Weighted clusters for the SU(3) Heisenberg model on the Cairo pentagonal lattice, J = (1, 1)

SU(3) spins, each with three colours, sit on the infinite Cairo pentagonal lattice (the dual of the tiling 3².4.3.4). Its 2D cell has six sites (A1, A2, B1 to B4), and B2(0,−1) is B2 shifted by (0,−1) cells. Each cell's ten bonds form two symmetry classes:
class 1, J₁ = 1: A1–B1, A1–B2(0,−1), A1–B3, A1–B4, A2–B1(1,0), A2–B2, A2–B3, A2–B4(1,1) (making a connected net)
class 2, J₂ = 1: B1–B2, B3–B4(1,0) (making dimers)
H = Σ J Pᵢⱼ counts each bond once. Pᵢⱼ swaps two sites' colours. Bound the ground-state energy per site, e.

Bounds are rounded outwards (lower ones down, upper ones up). Unless stated otherwise, gaps and percentages come from the printed numbers.

Let p₁, p₂ be the means of ⟨P⟩ over each class. Then e = (4/3)p₁ + (1/3)p₂. The contents of Young diagrams with at most three rows show 2p₁ + p₂ ≥ −2 on a three-arm star (B1, A1, B2, A2(−1,0)) and 4p₁ ≥ −2 on a four-arm star (A1, B1, B3, B4, B2(0,−1)). Multiplying by 1/3 and 1/6 and summing gives e ≥ −1.0000.

Any state bounds e from above. These repeat a unit along the given cell vectors, perhaps with commuting or disjoint gates on top, so that interval arithmetic can evaluate them on the infinite lattice.
optimized unit | repeated by | e ≤
six unentangled spins | (1,0) (0,1) | 10⁻⁶
one 10-site and one 8-site cluster | (1,0) (0,3) | −0.5346
one 10-site and one 8-site cluster joined by six 3-site gates | (1,0) (0,3) | −0.6491

For Anderson's cluster bound, spread one cell's total couplings, 8 for p₁ and 2 for p₂, over the matching terms in a cluster, to make an operator W. Averaged over its symmetry copies, ⟨W⟩ = 6e in the ground state, so e ≥ λ/6 for its lowest eigenvalue λ. The weights can be tuned, and other terms added with weights that cancel over equivalent places, since neither changes that average. These are five of 38 clusters tried with tuned weights, each the best trade-off of bound and simplicity in its size range, except IV, picked as a weaker contrast:
I, B1 with two of its three neighbours and two further sites: B1, A1, A2(−1,0), B4, B3(−1,0)
II, A1 with its four neighbours and two further sites: A1, B1, B2(0,−1), B3, B4, B1(0,−1), A2(−1,−1)
III, a class-1 bond with its five neighbours and two further sites: A1, B1, B2, B3, B4, A2(−1,0), B2(0,−1), B3(−1,0), B1(0,−1)
IV, A1 with its four neighbours and four further sites: A1, B1, B3, B4, B2(0,−1), B2, B1(0,−1), B3(−1,0), B4(1,0)
V, a class-1 bond with its five neighbours and four further sites: A1, B1, B2, B3, B4, A2(−1,0), B2(0,−1), B3(−1,0), A2, B4(1,0), A1(0,1)

The table has certified lower bounds on e, with the number of free weights in brackets. The gap is from a row's best bound to the best trial state's energy, relative to 1.2047, that state's depth below the infinite-temperature energy 5/9.
cluster | sites | bonds by class | equal weights | tuned weights | added pair terms | added three-site terms | gap | seconds
I | 5 | 4+1 | −1.0787 | −1.0787 (1) | none free | none free | 36% | 0.2
II | 7 | 6+1 | −1.0413 | −0.9329 (5) | −0.9038 (11) | −0.8982 (22) | 21% | 0.6
III | 9 | 6+3 | −0.9898 | −0.8934 (7) | −0.8428 (24) | −0.8318 (66) | 15% | 4
IV | 9 | 4+4 | −0.8997 | none free | −0.8907 (2) | −0.8907 (3) | 20% | 0.5
V | 11 | 9+3 | −1.0075 | −0.8555 (10) | −0.8212 (40) | not run | 14% | 17
On V, tuned weights close 42% of the gap from −1.0075 and added pair terms 9.6%.

Number the sites of V from 1 to 11. Each row's terms share its weight evenly.
for | terms | equal weight | mean in a ground state of that W | tuned weight
p₁ | 1–2 | 8/9 | −0.322 | 2.17
p₁ | 1–4 | 8/9 | −0.088 | 1.446
p₁ | 1–5 | 8/9 | −0.514 | 1.15
p₁ | 1–7 | 8/9 | −0.909 | 0.937
p₁ | 2–6 | 8/9 | −0.726 | 0.798
p₁ | 3–9 | 8/9 | −0.618 | 0.65
p₁ | 3–11 | 8/9 | −0.863 | 0.53
p₁ | 4–9 | 8/9 | −0.673 | 0.265
p₁ | 6–8 | 8/9 | −0.909 | 0.054
p₂ | 2–3 | 2/3 | −0.133 | 1.419
p₂ | 4–10 | 2/3 | −0.830 | 0.325
p₂ | 5–8 | 2/3 | −0.609 | 0.256
Equal weights let p₁ be −0.909 on 1–7 but −0.088 on the equivalent 1–4. Tuning gives these two terms the weights 0.94 and 1.4, and both means become −0.466 in a mixture of the tuned W's lowest states. For the Young diagrams [5,4,2], [4,4,3], [5,3,3], [6,3,2], [7,2,2], W's lowest levels are −5.1327, −5.1326, −5.1221, −4.9889, −4.6414, and no other sector goes below the least of them. With these rounded weights, interval Cholesky factorization proves W ≥ −5.1328, so e ≥ −0.8555.

That optimum still tells apart operators that the lattice makes equivalent. Added terms equalize the sets (a), (b) and (c) in turn, each the best of up to four tried, using 16 of the 30 further free weights.
set | added terms | mean just before its turn | weight
(a) | P on 1–3 | 0.233 | 0.17
(a) | P on 1–8 | 0.245 | 0.278
(a) | P on 1–10 | 0.374 | 0.103
(a) | P on 2–9 | 0.165 | −0.094
(a) | P on 2–11 | 0.124 | −0.057
(a) | P on 3–6 | −0.076 | −0.158
(a) | P on 5–6 | −0.074 | −0.006
(a) | P on 9–10 | −0.637 | −0.236
(b) | P on 2–4 | 0.394 | 0.005
(b) | P on 2–5 | 0.393 | −0.024
(b) | P on 2–8 | 0.428 | 0.02
(b) | P on 3–4 | 0.424 | 0.034
(b) | P on 4–7 | 0.277 | −0.03
(b) | P on 5–7 | 0.155 | −0.107
(b) | P on 7–10 | 0.589 | 0.102
(c) | P on 1–6 | 0.492 | −0.001
(c) | P on 1–9 | 0.493 | 0.018
(c) | P on 6–11 | 0.545 | 0.083
(c) | P on 9–11 | 0.216 | −0.1
The twelve earlier weights are now 1.767, 1.68, 1.186, 1.214, 0.66, 0.428, 0.329, 0.649, 0.087, 1.171, 0.692, 0.137. With this rounding, W ≥ −4.9391, so e ≥ −0.8232, a gain of 0.0323. With unrounded weights, the three steps bring 78%, 14% and 8% of the gain. The table's −0.8212 comes from a separate certificate, with all 40 free weights tuned to seven decimals.

The best lower bound is the table's entry for V with added pair terms, whose certificate isn't printed. So −0.8212 ≤ e ≤ −0.6491, which is 0.6491 to 0.8212 below the unentangled state's 0.
uncertified mean | optimum of cluster V | best trial state | difference × coefficient in e
p₁ | −0.4409 | −0.2728 | 0.2241
p₂ | −0.6998 | −0.8560 | −0.0521
The last column adds up to 0.1720, which differs from cluster V's gap of 0.1721 owing to rounding.

Retuning cluster III, without added terms, at other values of J₂ gives these bounds, beside its uncertified means:
J₂ | e ≥ | p₁ | p₂
0.25 | −0.7137 | −0.50 | −0.62
0.5 | −0.7682 | −0.49 | −0.69
0.75 | −0.8285 | −0.48 | −0.75
1.25 | −0.9619 | −0.46 | −0.84
1.5 | −1.0330 | −0.45 | −0.87
2 | −1.1808 | −0.43 | −0.90
Used as a trial state at another J₂, the original ground state has energy e + ((1/3)p₂)(J₂ − 1), which can't be below that row's bound. Since e ≤ −0.6491, J₂ = 0.25 gives p₂ ≤ (−0.7137 + 0.6491)/(−0.25) ≤ 0.259.